Size consistency of a 2-RDM bound: the out-of-plane π electrons of the radical C[CH]B=O, far from 4 electrons in 4 orbitals of the molecule CCC=C=N with its C3–C4 bond stretched to 2.25 Å

A. The radical C₂H₄BO (SMILES C[CH]B=O, with its heavy atoms numbered from the left). Bond lengths in Å: B–O 1.20. We keep 3 electrons in 3 localized ROHF/6-31G* orbitals of the doublet, and freeze the other 26. Filled in the mean field: 1 = π(B–O). Half filled: 2 = p(C2). Empty: 3 = π*(B–O).

B. The molecule C₄H₇N (SMILES CCC=C=N, with its heavy atoms numbered from the left), with its C3–C4 bond stretched from 1.30 to 2.25 Å. Bond lengths in Å: C4–N 1.22. We keep 4 electrons in 4 localized RHF/6-31G* orbitals, and freeze the other 34. Filled in the mean field: 4 = σ(C4–N), 5 = p(C3). Empty: 6 = π*(C4–N), 7 = σ*(C4–N).

H = Σ h_pq E_pq + ½ Σ (pq|rs)(E_pq E_rs − δ_qr E_ps), where E_pq = a_p†a_q + b_p†b_q, and a and b annihilate up and down electrons. Our bounds are for this finite model, defined by these rounded integrals, with h_pq = h_qp, (pq|rs) = (qp|rs) = (rs|pq) and all others zero. All energies are in millihartree.
h11 = −1353, h22 = −847, h33 = −746, h44 = −2408, h55 = −1155, h66 = −1252, h77 = −801, h12 = 33, h13 = 85, h23 = −107, h45 = 19, h46 = 26, h47 = 34, h56 = −50, h57 = 11, h67 = 117
(11|11) = 634, (11|22) = 233, (11|33) = 446, (22|22) = 496, (22|33) = 329, (33|33) = 457, (44|44) = 822, (44|55) = 189, (44|66) = 519, (44|77) = 728, (55|55) = 504, (55|66) = 242, (55|77) = 209, (66|66) = 531, (66|77) = 539, (77|77) = 712
(12|12) = 19, (13|13) = 101, (23|23) = 52, (45|45) = 1, (46|46) = 26, (47|47) = 143, (56|56) = 31, (57|57) = 3, (67|67) = 44
(11|12) = −66, (11|13) = −116, (11|23) = 72, (22|12) = 33, (22|13) = 24, (22|23) = −76, (33|12) = −7, (33|13) = 6, (33|23) = 38, (44|45) = −8, (44|46) = −20, (44|47) = −71, (44|56) = 61, (44|57) = −13, (44|67) = 31, (55|45) = 3, (55|46) = −4, (55|47) = 19, (55|56) = −68, (55|57) = 13, (55|67) = −12, (66|45) = −3, (66|46) = 3, (66|47) = 32, (66|56) = 58, (66|57) = −11, (66|67) = 9, (77|45) = −8, (77|46) = −19, (77|47) = −30, (77|56) = 63, (77|57) = −15, (77|67) = 17
(12|13) = 38, (12|23) = −14, (13|23) = −8, (45|46) = 4, (45|47) = −2, (45|56) = −2, (45|57) = 1, (45|67) = 3, (46|47) = 7, (46|57) = 3, (46|67) = 11, (47|56) = 6, (47|57) = −4, (47|67) = −24, (56|57) = −6, (56|67) = 1, (57|67) = 6

A and B are so far apart that they don't interact, but we treat them as one system, so N = 7. Does the error of a lower bound add over the two, and how cheaply can we bound the energy E of the lowest doublet to within 0.07, using no density matrix that covers a whole molecule? The variational 2-RDM (two-electron reduced density matrix) lower bound, or bootstrap, is a semidefinite program. Its unknowns are the one- and two-body moments (expectation values), and it minimizes ⟨H⟩ under conditions that the true state meets. The moments that it finds, the minimizer, need not be those of any state. They can be taken real, and averaged over spin rotations, the changes of orbitals' signs that leave H unchanged and a common phase of A's orbitals. For an open shell, averaging over rotations makes the program smaller but the bound weaker. We start with the sum rules ⟨N⟩ = 7, ⟨E_pq N⟩ = 7⟨E_pq⟩ and ⟨S²⟩ = ¾, and with ⟨O†O⟩ ≥ 0 for every O that removes two electrons (the P condition), adds two (Q) or moves one (G). At each step we try further conditions, going on to larger ones, up to a limit, if none gains much. We shortlist them by their results, and from that list keep the cheapest that meets the target, or else the cheapest that gains at least half as much as the best.

For orbital 1, say, n1 = E11, m1 = 2 − n1, q1 = n1 − 1, S1 is its spin, and z1, s1 and d1 project on zero, single and double occupation. A configuration lists the number of electrons in each orbital. The upper bound comes from a trial state, here the lowest doublet eigenvector, at −7538.051. Its main configurations, with their weights rounded down, are 2102200 98.0%, 0122200 0.86%, 1112200 0.28%, 0212200 0.22%, 2100202 0.19%, 1202200 0.16%. Numbers are computed in floating point unless they are called proved. Proved bounds are rounded outwards. Unproved energies and gains can be off by 1 in their last digit, as we round them so that they add up. Working uses the printed numbers, an expectation value given without working uses the unrounded moments, and a 0 may be a small number rounded.

The best way to share the electrons is A with 3 electrons and spin ½, at −2484.153, and B with 4 electrons and spin 0, at −5053.898. On each alone, P, Q and G leave gaps of 0.248 and 0.142, which add up to 0.390. H has no terms that link A and B, so equally good minimizers can differ in the moments that do, and a difference or violation there may cost no energy.

Step 1. P, Q and G give −7539.186, which leaves a gap of 1.135. We show a few of the moments, rounded, in units of 10⁻⁴. We mostly pick ones that differ a lot from the trial state's, or that a test below depends on.
moment | meaning | trial state | minimizer
d3 | π*(B–O) of A doubly occupied | 88 | 116
m5 | holes in p(C3) of B | 31 | 73
S1·S2 | spin correlation of π(B–O) of A and p(C2) of A | 2 | 22
S2·S3 | spin correlation of p(C2) of A and π*(B–O) of A | −22 | −61
S2·S7 | spin correlation of p(C2) of A and σ*(C4–N) of B | 0 | 10
E31 | an electron from π(B–O) of A to π*(B–O) of A | 376 | 372
E32 | an electron from p(C2) of A to π*(B–O) of A | 56 | 97
Against the trial state, the minimizer changes the terms of H that move no electrons by +3.02. Among the others, it saves most on moving an electron from p(C2) of A to π*(B–O) of A (−0.99), then an electron from π(B–O) of A to π*(B–O) of A (−0.64), then a pair from p(C3) of B to π*(C4–N) of B (−0.63).

From the trial state to the minimizer, A's mean number of electrons goes 3.0000 → 3.0019, its variance 0.0000 → 0.0016 and its squared spin 0.7500 → 0.7407. A's energy changes by −1.027, and B's by −0.108.

At each step we separately build a bound on each molecule's own energy, and may reserve a numbered test for one of them, even if other kinds of test promise more. To find the other numbered tests, we scan thousands of simple inequalities at the minimizer, and pick a few that it breaks, favouring short ones with a large estimated gain. For contrast, we sometimes add one that it meets.

(1) The spin of p(C2) of A can couple to π*(B–O) of A only while that holds one electron, and S2·S3 is −¾ in a singlet and ¼ in a triplet. So S2·S3 ≥ −¾ s3.
⟨¾ s3 + S2·S3⟩ = ¾(11) + (−61) ≈ −53, which is impossible. The trial state gives 17.5.

(2) Let T = S2 + S3, the spin of p(C2) of A and π*(B–O) of A, and R = S − T. They must couple to spin ½, so T·S = ½(S² + T² − R²) is 0 if T² = 0, and otherwise has these ranges: T² = ¾, −¼ to ¾; T² = 2, −½ to 1. So T² − T·S ≥ 0.
⟨T·R⟩ = ⟨S1·S2 + S2·S4 + S2·S5 + S2·S6 + S2·S7 + S1·S3 + S3·S4 + S3·S5 + S3·S6 + S3·S7⟩ = 22 + 10 + 6 + 7 + 10 + (−5) + 0 + 1 + 0 + 0 = 51
With T·S = T² + T·R, ⟨T² − T·S⟩ = ⟨−T·R⟩ = −51, which is impossible. The trial state gives 0.3.

Erdahl's T1 condition is ⟨O†O + OO†⟩ ≥ 0 for any sum O of products of three annihilators. The three-body terms cancel. T2 is like T1, but for products of a creator followed by two annihilators. Braces limit O to some orbitals. Three sets in braces give the orbitals for each of O's three factors. Doublet or quartet limits O to that spin. We can ask that a few orbitals have a positive reduced density matrix, with only the electron numbers and spins that the other orbitals can complete. Its higher moments are new unknowns, shared with any other condition on those orbitals.
A condition's cost is its number of Lagrange multipliers: one for an equation or inequality, and r(r + 1)/2 for each spin block with r rows, which makes 3724 for P, Q and G. Its least eigenvalue is that of its matrix at the current minimizer, in the moments' units, with a row for each distinct product of operators. Its gain is the rise in the bound when we add it and solve again. A density matrix has a row for each allowed state. Higher moments are chosen to make the least eigenvalue as large as possible, even where kept conditions share them.
We usually include T1 or T2 on one whole molecule, drawn at random. To search for good orbitals for another condition, we estimate the gains of many choices, solve with up to three of the most promising, and list the best. Other candidates may just take the orbitals of a numbered test. In all we solve with 15 conditions, and list 9.
condition | cost | least eigenvalue | gain
(2) alone | 1 | – | 0.164
density matrix of {2,3} | 15 | −8.9 | 0.343
(2) for every choice of orbitals | 21 | – | 0.205
doublet T1 on {1,2,3} | 36 | −40 | 0.651
(1) for every choice of orbitals | 42 | – | 0.138
T2 on {1,2,3}†{3}{1,2} | 99 | −44 | 0.343
quartet T1 on {1,2,3,4,6,7} | 210 | −13 | 0.329
T1 on {1,2,3,5} | 220 | −40 | 0.672
T2 on {1,2,3} | 423 | −45 | 0.706
We keep doublet T1 on {1,2,3}, and the gap falls to 0.484.

Step 2. The unit is now 10⁻⁵.
moment | meaning | trial state | minimizer
m5 | holes in p(C3) of B | 309 | 512
m4m5 | holes in σ(C4–N) of B times holes in p(C3) of B | 5 | 345
m4n6 | holes in σ(C4–N) of B times electrons in π*(C4–N) of B | 52 | 298
m4n7 | holes in σ(C4–N) of B times electrons in σ*(C4–N) of B | 803 | 825
E65² | a pair from p(C3) of B to π*(C4–N) of B | −6779 | −8481

A's mean number of electrons goes 3.0000 → 3.0002, its variance 0.0000 → 0.0006 and its squared spin 0.7500 → 0.7475. A's energy changes by +0.006, and B's by −0.490.

(3) An odd number of electrons in σ(C4–N) of B, π*(C4–N) of B and σ*(C4–N) of B leaves a net spin. With Y = m4 − n6 − n7 + 1 and T = S4 + S6 + S7, Y + 2Tz is odd, so its square is at least 1, and averaging over rotations gives 3Y² + 4T² ≥ 3.
⟨Y²⟩ = ⟨1 + 3 m4 − n6 − n7 + 2 z4 + 2 d6 + 2 d7 − 2 m4n6 − 2 m4n7 + 2 n6n7⟩ = 100000 + 3(444) − 507 − 429 + 2(221) + 2(200) + 2(205) − 2(298) − 2(825) + 2(75) = 99552
⟨T²⟩ = ⟨¾ s4 + ¾ s6 + ¾ s7 + 2 S4·S6 + 2 S4·S7 + 2 S6·S7⟩ = ¾(2) + ¾(106) + ¾(18) + 2(0) + 2(0) + 2(−12) = 70.5
⟨3Y² + 4T² − 3⟩ = 3(99552) + 4(70.5) − 300000 = −1062, which is impossible. The trial state gives 0.

(4) X = q2 + n7 − m4, the electrons in p(C2) of A, σ(C4–N) of B and σ*(C4–N) of B less 3, takes integer values, so X² ≥ X.
⟨X⟩ = ⟨q2 + n7 − m4⟩ = 417 + 429 − 444 = 402
⟨X²⟩ = ⟨1 + m4 + n7 − s2 + 2 z4 + 2 d7 − 2 q2m4 + 2 q2n7 − 2 m4n7⟩ = 100000 + 444 + 429 − 99549 + 2(221) + 2(205) − 2(77) + 2(36) − 2(825) = 444
⟨½X(X − 1)⟩ = ½(444) − ½(402) = 21, so it holds. The trial state gives 40.

(5) Let F be the part of H on molecule B.
Diagonalizing it for each number of electrons and spin that can occur there, and rounding down to eighths, shows that F is at least: (0, 0) 0, (1, ½) −2409.625, (2, 0) −4003.25, (2, 1) −3377.375, (3, ½) −4789.125, (3, 3/2) −3958.625, (4, 0) −5054, (4, 1) −4843.125, (4, 2) −3438, (5, ½) −4878.75, (5, 3/2) −3588.5, (6, 0) −4163.125, (6, 1) −3428.875, (7, ½) −2163.125, (8, 0) 545.
With X = n4 + n5 + n6 + n7 − 4 and T = S4 + S5 + S6 + S7, it follows that F ≥ L = −5054 − 45 X + 240 X² − 27 T². This is a subsystem constraint.
As plain numbers, the minimizer has ⟨F⟩ = −5054.388, ⟨X⟩ = −0.0002, ⟨X²⟩ = 0.00057 and ⟨T²⟩ = 0.00021, so ⟨F − L⟩ = −5054.388 + 5054 + 45(−0.0002) − 240(0.00057) + 27(0.00021) ≈ −0.528, which is impossible. The trial state gives 0.1. Mixing in 0.528/0.628 ≈ 84% of the trial state would repair it, so alone it can close at most that much of the gap.

We solve with 14 conditions, and list 9.
condition | cost | least eigenvalue | gain
(3) alone | 1 | – | 0.299
(5) alone | 1 | – | 0.303
density matrix of {4,5} | 15 | −0.09 | 0.000
T2 on {4,5}†{4}{6,7} | 46 | −39 | 0.199
doublet T1 on {4,7}{5,6}{5,7} | 78 | −57 | 0.419
density matrix of {4,6,7} | 105 | −3.2 | 0.446
density matrix of {2,4,7} | 105 | −7.2 | 0.000
quartet T1 on {1,2,3,4,6,7} | 210 | −44 | 0.324
T2 on {1,2,3} | 423 | −43 | 0.059
The last addition has cut the gain of T2 on {1,2,3} from 0.706 to 0.059. We keep doublet T1 on {4,7}{5,6}{5,7}, and the gap falls to 0.065.

In place of our additions, the density matrices of {1,2,3} and {4,5,6,7} would treat each molecule exactly, cost 1048 and leave 0.000. Since H conserves A's number of electrons, we could also fix it with further sum rules, and take the least of the bounds for all possible numbers. For those nearest the trial state's, P, Q and G alone then give −6994.650 for 2, −7538.529 for 3 and −7207.979 for 4.

T2′ extends T2 by letting each of its two squares add its own single annihilators, on any of the same orbitals, to O.
Our two additions cost 114, and meet the target. Leaving out each addition in turn would lose 0.751 and 0.419. For comparison, P, Q and G would leave 0.000 with all of T1 at a cost of 6958, or 0.000 with all of T2′ at a cost of 74781.

For the member of the multiplet with Sz = S, which S₊ annihilates, instead of the average over rotations, P, Q and G alone would cost 10675 and leave an energy gap of 0.420.

For the conditions that we kept, the Lagrange multipliers write H as a constant plus terms with nonnegative expectation values (a sum-of-squares certificate, too long to print). Rounding them and the trial state, checking in exact arithmetic and rounding the result outwards proves −7538.117 ≤ E ≤ −7538.050.
Evaluating the certificate in the trial state shows where the remaining gap is, rounded so as to add up: 0.007 in P, 0.002 in Q, 0.041 in G and 0.015 in doublet T1 on {4,7}{5,6}{5,7}. The other condition has under 0.001.